Ising model on the centred square lattice, with J₁, J₂, Y and h

The infinite centred square lattice consists of the integer points (x, y), of type A where x + y is even and B where it is odd, with metric R² = x² + y². Each site has a spin σ = ±1, and H = Σ J σᵢσⱼ + Σ Y σᵢσⱼσₖσₗ − Σ h σᵢ, counting each pair once, with couplings labelled by symmetry class. Y acts on every image of the square (0,0), (1,0), (0,1), (1,1) (1 per site).

class | R² | example | pairs per site
1 | 1 | (0,0) to (1,0), A–B | 2
2 | 2 | (0,0) to (1,1), A–A | 1

Bound the ground-state energy per site, E₀, for (J₁, J₂, Y, h) = (5, 1, 1, 1), (3, 2, −1, 13) and (8, −2, 1, 29).

With spatial averages M = ⟨σ⟩, C = ⟨σᵢσⱼ⟩ and U = ⟨σᵢσⱼσₖσₗ⟩, the energy per site is E = 2J₁C₁ + J₂C₂ + YU − (1/2)hM_A − (1/2)hM_B. An inequality that holds in every state of a small cluster can be averaged over all the cluster's symmetry images. That makes it a linear constraint on these moments in any configuration, periodic or not. Below, a, b, c, … are the values on a cluster's sites, in order, and brackets give the classes of their pairs. Each step adds a constraint that the last optimum violates, and minimizes E again. The steps were picked from a wider search, with the final certificate known.

For (5, 1, 1, 1), E = −(1/2)M_A − (1/2)M_B + 10C₁ + C₂ + U. Term by term, E ≥ −13 at the moments (M_A, M_B, C₁, C₂, U) = (1, 1, −1, −1, −1).
On the pair a (0,0), b (1,0) [types AB; in class 1], L₁ = ⟨(1−a)(1−b)⟩ = 1 − M_A − M_B + C₁ ≥ 0. It was −2 at the last optimum; now linear programming gives E ≥ −12 at (1, −1, −1, −1, −1).
On the right triangle a (0,0), b (1,0), c (1,1) [types ABA; ab, bc in class 1; ac in 2], ⟨(a+b+c)²⟩ = 3 + 4C₁ + 2C₂ ≥ 1, as the sum is odd, so L₂ = 1 + 2C₁ + C₂ ≥ 0. It was −2; now E ≥ −10 at (1, −1, −1, 1, −1).
On the square a (0,0), b (1,0), c (0,1), d (1,1) [types ABBA], add these lines, whose means follow the arrows:
  ab + ac + bd + cd → 4C₁
  2abcd → 2U
Over 2⁴ states the least sum is −2, so L₃ = 1 + 2C₁ + U ≥ 0. It was −2; now E ≥ −8 at (1, −1, −1, 1, 1).
The certificate is E + 8 = (1/2)L₁ + L₂ + L₃ + (11/2)(1 + C₁), in which no term is negative. From above, a search of periodic cells suggests σ = −1 on type A and σ = +1 on type B. Per cell 4 of 4 and 0 of 2 pairs are antiparallel, and the moments are (−1, 1, −1, 1, 1), so E₀ = −8.
Relative to the ordering energy (a uniformly random configuration’s energy minus this one’s), 8, the gap went 63%, 50%, 25%, 0, and dropping one constraint reopens it to 13% (L₁), 25% (L₂) or 25% (L₃).

For (3, 2, −1, 13), E = −(13/2)M_A − (13/2)M_B + 6C₁ + 2C₂ − U. With L₁ to L₃, E ≥ −10 at (1, 1, 1, −1, 1).
On (0,0), (1,1) [types AA; in class 2], L₄ = ⟨(1−a)(1−b)⟩ = 1 − 2M_A + C₂ ≥ 0. It was −2; now E ≥ −19/2 at (0, 1, 0, −1, 1).
On the sites of L₃, add:
  −2(a + d) → −4M_A
  −2(b + c) → −4M_B
  ab + ac + bd + cd → 4C₁
  2ad → 2C₂
  −2abcd → −2U
Over 2⁴ states the least sum is −4, so L₅ = 2 − 2M_A − 2M_B + 2C₁ + C₂ − U ≥ 0. It was −2; now E ≥ −15/2 at (0, 1, 0, −1, −1).
The certificate is E + 15/2 = (5/2)L₁ + (1/4)L₄ + (7/4)L₅ + (1/2)(1 − M_B) + (3/4)(1 + U). Take σ = −1 only at (0,0), with periods (2,0), (0,2) (4-site √2×√2 cell). Per cell 4 of 8 and 4 of 4 pairs are antiparallel, which matches the optimum, so E₀ = −15/2.
Relative to the ordering energy, 15/2, the gap went 33%, 27%, 0, and dropping one constraint reopens it to 33% (L₁), 6.7% (L₄) or 27% (L₅). For general couplings the multipliers are (h − 4J₂)/2 on L₁, (h − 4J₁)/4 on L₄, (4J₁ + 4J₂ − h)/4 on L₅, (h − 4J₁)/2 on (1 − M_B) and (4J₁ + 4J₂ + 4Y − h)/4 on (1 + U). Varying h alone, the proof holds for 12 ≤ h ≤ 16. Above 16 the structure is beaten by σ = +1 everywhere, with moments (1, 1, 1, 1, 1).

For (8, −2, 1, 29), E = −(29/2)M_A − (29/2)M_B + 16C₁ − 2C₂ + U. With L₁ to L₅, E ≥ −35/2 at (1, 0, 0, 1, −1).
The certificate is E + 35/2 = (29/2)L₁ + (3/4)L₃ + 2(1 − C₂) + (1/4)(1 + U). Take σ = −1 only at (1,0), with periods (2,0), (0,2) (4-site √2×√2 cell). Per cell 4 of 8 and 0 of 4 pairs are antiparallel, which matches the optimum, so E₀ = −35/2.
Relative to the ordering energy, 35/2, dropping one constraint reopens the gap to 83% (L₁) or 8.6% (L₃). The simpler choice of σ = −1 on type A and σ = +1 on type B has moments (−1, 1, −1, 1, 1), so the certificate's nonzero term is 1 + U = 2, and it lies (1/4)·2 = 1/2 above the lower bound.

The searches whose results were kept took 0.3 s.